How a potential on C3 polarizes the rest of phosphinine

Phosphinine, C₅H₅P, is the planar ring P–CH–CH–CH–CH–CH, numbered 1 to 6 in that order. The ring atoms lie on a circle in the yz plane, with z pointing from its centre to P1 and numbers increasing from +z towards +y, and outside bonds are radial. Its bonds, and their symmetric copies, are P1–C2 = 1.74, C2–C3 = 1.40, C3–C4 = 1.40 and C–H = 1.09 Å. Ĥ is the Coulomb Hamiltonian of 6 π electrons (44 more are frozen) in 6 orbitals: π₁² π₂² π₃² of Hartree–Fock (RHF) in cc-pVDZ, and the 3 virtual π combinations closest to the STO-3G space. Its rounded integrals define a finite-basis problem, not the continuum one. Energies are in Eh, with totals counted from E(RHF) = −532.973 Eh. The Fock levels are π₁ −0.491 (23% on C4), π₂ −0.358 (27% each on C2 and C6), π₃ −0.318 (39% on P1), π₄ 0.169 (44% on P1), π₅ 0.222 (27% each on C3 and C5) and π₆ 0.414 (26% on C4). Percentages are uncertified weights of orbitals on atoms and, below, of vectors in excitations i → a of the RHF determinant (only the largest are listed).

ψ is the lowest of 95 ¹A₁ states (in C₂v), with energy E₀. Let O_b be the number of π electrons on atom b, in Löwdin-orthogonalized projections of the valence STO-3G functions. Adding −εO_a to Ĥ, where a is C3, changes ⟨O_b⟩ by εR_b to first order. Bound R_b, first when b is P1. Bounds are rounded outwards. Widths are taken from the printed bounds; other table entries, intermediate steps and diagnostics use unrounded values.

As an exception, the self-response's ratio to the uncoupled one comes from the printed numbers. Its range is rounded outwards.

R_b = 2⟨f|K⁻¹|g⟩, where K = Ĥ − E₀, and f and g are the parts of O_aψ and O_bψ orthogonal to ψ. An untimed diagonalization, then verified, supplies ψ and the gap in K ⪰ Δ for each symmetry in which f has a part:
symmetry | states | lowest state | Δ | f consists of | ‖f‖ | ‖g‖ | ⟨f, g⟩
¹A₁ | 94 | 42% π₃ → π₄ | 0.324 | 45% π₂ → π₅ and 34% π₁ → π₆ | 0.4329 | 0.5953 | 0.0045
¹B₂ | 80 | 40% π₂ → π₄ | 0.223 | 41% π₁ → π₅ and 39% π₂ → π₆ | 0.4257 | 0 | 0

For any x and y, with residuals r = f − Kx and s = g − Ky, J = ⟨f, y⟩ + ⟨x, s⟩ is off by ⟨r|K⁻¹|s⟩. As ‖2K⁻¹ − 1/Δ‖ ≤ 1/Δ, R_b lies in 2J + (⟨r, s⟩ ± ‖r‖‖s‖)/Δ, summed over symmetries (Barnsley–Robinson). With x = y = 0 this is (0.004510 ± 0.4329×0.5953)/0.324 ≈ [−0.79, 0.81]. Taking x = f/ω, with f's mean excitation energy ω = 0.506 and 0.525, and y likewise, gives 0.0482 + (0.006619 ± 0.1099×0.1472)/0.324 ≈ [0.018, 0.119]. Later rows make J stationary in larger spaces: the span of O_cψ over all atoms c, or excitations of the determinant. Widths are relative to the uncertified R_b = 0.0773.
x and y | dimension | ms | 2J | centre shift | ± | R_b | relative width | R_a
x = y = 0 | 0 | 1 | 0 | 0.014 | 0.795 | [−0.79, 0.81] | 2070% | [0.00, 2.79]
x ∝ f, y ∝ g | 2 | 1 | 0.0482 | 0.0204 | 0.0499 | [0.018, 0.119] | 131% | [1.43, 1.55]
span of all O_cψ | 5 | 2 | 0.0405 | 0.0284 | 0.0444 | [0.024, 0.114] | 116% | [1.440, 1.539]
singles | 9 | 1 | 0.121 | −0.06 | 0.272 | [−0.22, 0.34] | 724% | [1.27, 2.19]
up to doubles | 54 | 2 | 0.082 | −0.004 | 0.198 | [−0.12, 0.28] | 517% | [1.35, 1.97]
up to triples | 119 | 2 | 0.0789 | −0.0048 | 0.0103 | [0.063, 0.085] | 28% | [1.484, 1.521]
up to quadruples | 164 | 2 | 0.0772 | 0.00012 | 0.00448 | [0.0728, 0.0819] | 12% | [1.487, 1.503]
up to quintuples | 173 | 2 | 0.0772651 | −0.0000063 | 0.0000063 | [0.077252, 0.077266] | 0.018% | [1.489588, 1.489609]

2J is no bound off the diagonal: it is too high in the row 'singles' and too low in 'x ∝ f, y ∝ g'. Pooling the symmetries, with one gap and total norms, would make the doubles' interval 2.1 times as wide. The 5 vectors made from the correlated ψ give an interval 4.4 times narrower than the 54 excitations of the determinant.

For all atoms, beside the uncertified sum over uncoupled RHF orbitals:
b | bonds from C3 | ⟨f, g⟩ | uncoupled | x ∝ f, y ∝ g | span of all O_cψ | up to quintuples | first of all the trial spaces to fix the sign
C3 | 0 | 0.3686 | 1.449 | [1.43, 1.55] | [1.440, 1.539] | [1.489588, 1.489609] | x ∝ f, y ∝ g
C2 | 1 | −0.1828 | −0.635 | [−0.79, −0.66] | [−0.771, −0.677] | [−0.729637, −0.729625] | x ∝ f, y ∝ g
C4 | 1 | −0.1696 | −0.572 | [−0.711, −0.610] | [−0.706, −0.616] | [−0.668939, −0.668933] | x ∝ f, y ∝ g
P1 | 2 | 0.0045 | 0.018 | [0.018, 0.119] | [0.024, 0.114] | [0.077252, 0.077266] | x ∝ f, y ∝ g
C5 | 2 | 0.0062 | 0.014 | [0.01, 0.13] | [0.018, 0.118] | [0.080034, 0.080055] | x ∝ f, y ∝ g
C6 | 3 | −0.0269 | −0.274 | [−0.30, −0.17] | [−0.289, −0.194] | [−0.248341, −0.248329] | x ∝ f, y ∝ g

The signs provably alternate with the number of bonds. By the best bounds on R_a, the self-response is 1.02 to 1.03 times the uncoupled one.